Stretching zero-point energy of 3,3-dichlorooxetane

Consider the 4 bonds to hydrogen of 3,3-dichlorooxetane (SMILES ClC1(Cl)COC1), leaving out all other motion: 1, 2, 3 and 4 are C–H (1.103 Å, a = 1.96 Å⁻¹). With Δrᵢ a bond's extension and aᵢ its Morse parameter, let xᵢ = aᵢΔrᵢ ∈ ℝ, pᵢ = −i∂/∂xᵢ and yᵢ = 1 − exp(−xᵢ). Wilson's kinetic matrix and B3LYP/def2-SVP force constants, rounded and without couplings under 0.4%, give symmetric matrices g and f. In cm⁻¹, H = p·gp + y·fy, with

p·gp = 69.7(p₁² + p₂² + p₃² + p₄²) − 3.7(p₁p₂ + p₃p₄),
y·fy = 34200(y₁² + y₂² + y₃² + y₄²) + 540(y₁y₂ + y₃y₄).

Bound its lowest eigenvalue E. All claims are about this model, not about experiment.

Bounds, including any figure marked "at least", are rounded outwards (lower ones down, upper ones up); within lower bounds, ε and d·η/2 are rounded up, and the bonds' energies down, while the full N is shrunk slightly. The percentages below come from the printed numbers.

Uncoupled, each bond would be a Morse oscillator with energy √(gᵢᵢfᵢᵢ) − gᵢᵢ/4, in all 4·1526.5115 = 6106.0460. Since |2gᵢⱼpᵢpⱼ| ≤ ε(gᵢᵢpᵢ² + gⱼⱼpⱼ²) for ε = |gᵢⱼ|/√(gᵢᵢgⱼⱼ), and likewise for f, paying for the cross terms leaves the shares (0.973, 0.973, 0.973, 0.973) of the gᵢᵢ and (0.992, 0.992, 0.992, 0.992) of the fᵢᵢ. So E ≥ 4·1499.89 = 5999.56, and with one quantum in bond 1 the next level is at least 8897.61.

Completing a square with any vector field F(x) gives p·gp ≥ div F − F·g⁻¹F. Take F = N(y − η) for a matrix N with diagonal d, so that div F = Σdᵢ(1 − yᵢ), and put η = f⁻¹d/2. What remains is a quadratic form, and

E ≥ tr N − d·η/2 whenever f − Nᵀg⁻¹N ⪰ 0.

For N = diag(1529.3, 1529.3, 1529.3, 1529.3) that matrix has the pivots 622, 0.914, 622, 0.914, and E ≥ 6117.2 − 67.85. The choice N = √(gf) makes the matrix vanish. Its trace is half the sum of the harmonic frequencies 3058.6, 3058.6, 3116.2, 3116.2, which before their rounding is at least 6174.8304. It has d = (1543.71, 1543.71, 1543.71, 1543.71) and η = (0.0224, 0.0224, 0.0224, 0.0224), whose unrounded values give d·η/2 ≤ 69.1336. A rounded version that passes the test exactly is N = [1543.7, −14.4, 0, 0; −14.4, 1543.7, 0, 0; 0, 0, 1543.7, −14.4; 0, 0, −14.4, 1543.7], which gives 6105.667.

From above, take the product of exp(−bᵢ(1 − mᵢ)xᵢ + bᵢyᵢ), with b = (22.15, 22.15, 22.15, 22.15) and means ⟨y⟩ = m = (0.0224, 0.0224, 0.0224, 0.0224). Its energy is 3018.545 (kinetic) + 3018.864 (variances) + 69.183 (m·fm). Ritz's method multiplies it by polynomials in y. Each distance below is to the best opposite bound, 6105.703864 or 6105.703866, relative to the anharmonic correction 69.1336.

method | bound | distance | time
N diagonal | ≥ 6049.35 | 82% | 20 ms
N on bonds that meet (8 entries) | ≥ 6105.6968 | 0.010% | 20 ms
N full (16 entries) | ≥ 6105.6968 | 0.010% | 2 ms
degree 0 (1 function) | ≤ 6106.60 | 1.3% | 20 ms
degree 2 (15 functions) | ≤ 6105.718 | 0.020% | 20 ms
degree 4 (70 functions) | ≤ 6105.703879 | 2.2×10⁻⁵% | 30 ms
degree 6 (210 functions) | ≤ 6105.703866 | 2.9×10⁻⁶% | 50 ms

Temple's inequality, with the variance 0.001086 at degree 6 and the next level's bound 8897.61, gives E ≥ 6105.703864. That beats the full N. So 6105.703864 ≤ E ≤ 6105.703866 for 3,3-dichlorooxetane, and the uncoupled value is too high by at least 0.34.

Forcing some entries of N to zero, and maximizing its trace again, shows what the 3 kinds of pair with the largest |NᵢⱼNⱼᵢ| are worth; the loss is the fall in the lower bound. Couplings are relative to the geometric mean of the diagonal, and the correlation of the y's is the Ritz state's.

pairs | bonds | in g | in f | correlation | loss
(1,2) (3,4) | C–H, C–H | −0.027 | 0.008 | −0.017 | 56
(1,3) (2,4) | C–H, C–H | 0 | 0 | −1×10⁻¹¹ | <0.3
(1,4) (2,3) | C–H, C–H | 0 | 0 | −1×10⁻¹¹ | <0.3

For other masses, recalculate the full N, and the Ritz value at degree 6 with b and m adapted to the new g. A deuteron on bond 1 makes g₁₁ = 37.6 and 5703.5225 ≤ E ≤ 5703.5301.

Gaps and ratios use the printed bounds unless stated. Intermediate decimals and uncertified values are each rounded from full precision. The final lower bound is from Temple's inequality. The rounded N that is printed proves less.